Moment hierarchy for a compass–Heisenberg-type model on a four-coordinated hexagonal net, K = (−1, −1), J = 0.2

Spins 1/2 with Pauli matrices σ = (X, Y, Z) sit on an infinite four-coordinated hexagonal net. Its 3D cell has six sites (A1 to A6), and A5(0,0,−1) is A5 shifted by (0,0,−1) cells. Each cell's twelve bonds form two symmetry classes:
class 1, K₁ = −1: x-bonds A1–A2, A1–A5(0,0,−1), A2–A5; y-bonds A3–A4, A3–A6, A4–A6(0,0,1) (making chains)
class 2, K₂ = −1: z-bonds A1–A6(1,1,0), A1–A6(2,1,0), A2–A3, A2–A3(0,−1,0), A4–A5(−2,0,0), A4–A5(−1,1,0) (making chains)
H = Σ K σᵞᵢσᵞⱼ + J Σ σᵢ·σⱼ counts each bond once, with J = 0.2. Here γ is the bond's own axis. Bound the ground-state energy per site, e.

Bounds and proved ranges are rounded outwards (lower ends down, upper ends up). Gaps and percentages come from the printed numbers.

Let k₁, k₂ be the means of ⟨σᵞσᵞ⟩ over each class and c₁, c₂ those of ⟨σ·σ⟩ over each class. Then e = −k₁ − k₂ + 0.2 c₁ + 0.2 c₂. A symmetry that permutes the bonds' axes permutes X, Y and Z with them, by a rotation that includes time reversal if the permutation is odd. One bond is diagonal in Bell states, with levels 0.4, 1.2, −0.8, −0.8. Term by term, e ≥ −2 × 0.8 = −1.6000.

Any state bounds e from above. These repeat a unit along the given cell vectors, perhaps with commuting or disjoint gates on top, so that interval arithmetic can evaluate them on the infinite lattice.
optimized unit | repeated by | e ≤
twelve unentangled spins | (1,0,0) (0,1,0) (0,0,2) | −1 + 10⁻⁶
twelve spins with 24 commuting gates exp(−iθSᶻSᶻ), one a bond, in local axes | (1,0,0) (0,1,0) (0,0,2) | −1.0492
one 12-site cluster | (1,0,0) (0,1,0) (0,0,2) | −1.0350
one 15-site and one 9-site cluster joined by five 4-site and one 3-site gate | (1,2,0) (1,1,−2) (1,0,0) | −1.0469

The matrix ⟨P†Q⟩ over any list of operators is positive semidefinite in every state. A ground state averaged over symmetries keeps its energy, so entries can be equated under translations and 12 point operations, and many vanish or coincide by spin symmetries and time reversal. Optimizing over the remaining entries, or moments, is a semidefinite program, whose dual certificate is verified in interval arithmetic. The list is centred on A1, with 1 included, and reach is the sum of an operator's sites' distances from the centre, in bonds. For example, with A1, A2, A6(1,1,0), A5(0,0,−1) as sites 0 to 3, the matrix's real part includes
P \ Q | X₀ | X₁ | X₂ | iZ₀Y₂ | iZ₀Y₃
X₀ | 1 | k₁ | ⟨X₀X₂⟩ | ⟨X₀X₂⟩ | ⟨Y₀Y₃⟩
X₁ | k₁ | 1 | ⟨X₁X₂⟩ | 0 | 0
X₂ | ⟨X₀X₂⟩ | ⟨X₁X₂⟩ | 1 | −k₂ | 0
iZ₀Y₂ | ⟨X₀X₂⟩ | 0 | −k₂ | 1 | ⟨Y₂Y₃⟩
iZ₀Y₃ | ⟨Y₀Y₃⟩ | 0 | 0 | ⟨Y₂Y₃⟩ | 1

rung | operators added (how many) | moments | e ≥ | relative gap to −1.0492 | uncertified k₁, k₂, c₁, c₂ | seconds
1 | X, Y, Z to reach 1 (15); H's own bond strings to reach 1 (12) | 17 | −1.1834 | 13% | 0.62, 0.75, 0.30, 0.62 | <0.1
2 | X, Y, Z to reach 2 (51) | 117 | −1.1834 | 13% | 0.62, 0.75, 0.30, 0.62 | <0.1
3 | other Pauli strings on bonds to reach 1 (24) | 117 | −1.1036 | 5.2% | 0.42, 0.79, −0.12, 0.69 | <0.1
4 | products of spins two steps apart to reach 2 (162) | 762 | −1.0884 | 3.7% | 0.39, 0.81, −0.17, 0.75 | 0.4
5 | three-spin products to reach 2 (162) | 762 | −1.0806 | 3.0% | 0.39, 0.80, −0.16, 0.74 | 0.3
6 | H's own bond strings to reach 3 (48); other Pauli strings on bonds to reach 3 (96); three-spin products to reach 3 (486) | 2868 | −1.0654 | 1.5% | 0.29, 0.86, −0.38, 0.81 | 6
Three-spin products live on connected triples.

Starting from rung 5's −1.0806, each group of operators is either dropped or extended by one shell, and the extensions' gains were used to choose rung 6:
operators | e ≥ if dropped | next reach (how many) | moments | e ≥ if extended
X, Y, Z | −1.0806 | not run | – | –
H's own bond strings | −1.0806 | 3 (48) | 1662 | −1.0779
other Pauli strings on bonds | −1.0806 | 3 (96) | 1968 | −1.0700
products of spins two steps apart | −1.0998 | not run | – | –
three-spin products | −1.0884 | 3 (486) | 2868 | −1.0655
Dropping products of spins two steps apart costs most, 0.0192 or 61% of that rung's gap. Of the extensions that were run, that of three-spin products gains most, 0.0151 or 48% of that rung's gap. Adding other Pauli strings on bonds gained 0.0798 at first, but none of that is lost by dropping them now.

Rung 6 raises the −1.6000 found by hand to −1.0654, with a separate certificate that isn't printed. So −1.0654 ≤ e ≤ −1.0492, which is 0.0492 to 0.0654 below the unentangled state's −1. Minimizing and maximizing a mean under rung 5 and e ≤ −1.0492 bounds it too.
symmetry-averaged mean | rung 6, uncertified | best trial state | proved range
k₁ | 0.293 | 0.162 | 0.115 to 0.708
k₂ | 0.858 | 0.947 | 0.509 to 0.976
c₁ | −0.384 | −0.650 | not run
c₂ | 0.812 | 0.947 | 0.275 to 0.979

At other values of J, rung 5 and a state with commuting gates, its repeating unit and angles chosen afresh for each row, give these bounds, beside the rung's uncertified means:
J | e ≥ | e ≤ | relative gap | k₁ | k₂ | c₁ | c₂
−0.4 | −1.9234 | −1.8770 | 2.5% | 0.35 | 0.83 | 0.97 | 0.89
−0.2 | −1.5674 | −1.4942 | 4.9% | 0.51 | 0.73 | 0.89 | 0.78
0 | −1.2670 | −1.1211 | 13% | 0.63 | 0.63 | 0.63 | 0.63
0.4 | −1.0099 | −1.0062 | 0.37% | 0.11 | 0.97 | −0.77 | 0.95
0.6 | −1.0522 | −1.0071 | 4.5% | −0.01 | 0.12 | −0.91 | −0.67
1 | −2.0307 | −1.8568 | 9.4% | −0.45 | −0.26 | −1.44 | −1.30